Certified bond orders and spin correlations of an octahedron in the Hubbard model

The six sites have one orbital each, and the 12 bonds are 1–2–3–4–5, 1–4, 1–5, 1–6, 2–5, 2–6, 3–5, 3–6 and 4–6. The Hamiltonian is H = −t Σ hᵢⱼ + U Σ nᵢ↑nᵢ↓, where hᵢⱼ = Σσ (c†ᵢσ cⱼσ + h.c.) hops along a bond. Here t = −1 and U = 2, so energies are in units of |t|.

Consider the lowest state of this finite lattice model with six electrons and total spin S = Sᶻ = 0, or the equal mixture if there are several. We bound its expectation values of four local operators X, such as h₁₂, n₁↑n₁↓ and S₁·S₂. A bond's order is ⟨hᵢⱼ⟩/2.

Bounds are rounded outwards (lower ones down, upper ones up, after a tiny safety margin that can shift even round values). Ratios and percentages come from the printed numbers.

The one-electron levels are −2 (twice), 0 (three times) and 4, so six free electrons leave an open shell, with two in the three orbitals at 0. A Lanczos vector of spin 0 over 400 determinants shows that the lowest singlet has ⟨H⟩ ≤ −5.6538, against −5.4170 for the best determinant found, a correlation energy of 0.2368. So that singlet's ⟨X⟩ lies between the least and greatest values over all moments that obey its ceiling on ⟨H⟩, make ⟨A†B⟩ a positive semidefinite matrix, and have ⟨A†Z⟩ = 0 for Z = Σnᵢ − 6 and the total Sᶻ and S⁺. They are also invariant under spin rotations and the 48 permutations of the sites that preserve H. A and B run over 1, cᵢσ, nᵢ, nᵢ↑nᵢ↓, cᵢ↑cᵢ↓ and the spins Sᵢ and the families below, together with adjoints, spin-rotated images and i ↔ j.

level | added | moments | ⟨H⟩ ≥ | room under the ceiling | room/correlation energy | seconds for all X
1 | nᵢ↓cᵢ↑ on the 6 sites | 18 | −6.5783 | 0.9245 | 390% | 0.2
2 | Sᶻᵢcⱼ↑ + S⁻ᵢcⱼ↓ on the 12 bonds; Sᶻᵢcₖ↑ + S⁻ᵢcₖ↓ on the 3 pairs i, k two bonds apart | 38 | −5.8171 | 0.1633 | 69% | 0.4
3 | nᵢcⱼ↑ on the 12 bonds; c†ᵢσ cⱼσ′ and cᵢσ cⱼσ′ on the 12 bonds; c†ⱼ↓cᵢ↑cᵢ↓ on the 12 bonds | 88 | −5.7543 | 0.1005 | 42% | 1.3
4 | stationarity conditions, ⟨[H, A†B]⟩ = 0, true of any eigenstate, for A and B of the form cᵢ↑ or nᵢ↓cᵢ↑ | 88 | −5.7532 | 0.0994 | 42% | 1.2

Each end of each interval on ⟨X⟩ has its own verified certificate.

X | level 1 | level 2 | level 3 | level 4 | symmetry-averaged trial state
h₁₂ | [−0.667, −0.515] | [−0.665, −0.585] | [−0.658, −0.595] | [−0.652, −0.612] | −0.639
n₁↑n₁↓ | [0.044, 0.196] | [0.114, 0.194] | [0.124, 0.187] | [0.141, 0.181] | 0.168
S₁·S₂ | [−0.35, 0.01] | [−0.150, −0.108] | [−0.1419, −0.1097] | [−0.1365, −0.1131] | −0.1187
S₁·S₃ | [−0.69, 0.69] | [−0.087, 0.042] | [−0.070, 0.029] | [−0.063, 0.023] | −0.024

Stationarity narrows the intervals by 13% for S₁·S₃ up to 37% for n₁↑n₁↓.

A worse trial state raises the ceiling. At level 3 the interval for h₁₂ then grows like this:

ceiling raised by | room | interval | width/√room
0 | 0.1005 | [−0.658, −0.595] | 0.20
0.1 | 0.2005 | [−0.664, −0.575] | 0.20
0.3 | 0.4005 | [−0.667, −0.541] | 0.20
2 | 2.1005 | [−0.667, −0.336] | 0.23

From the first row to the third, the width goes as the room to the power 0.50, near the ½ expected if the least energy at fixed ⟨X⟩ is quadratic in ⟨X⟩.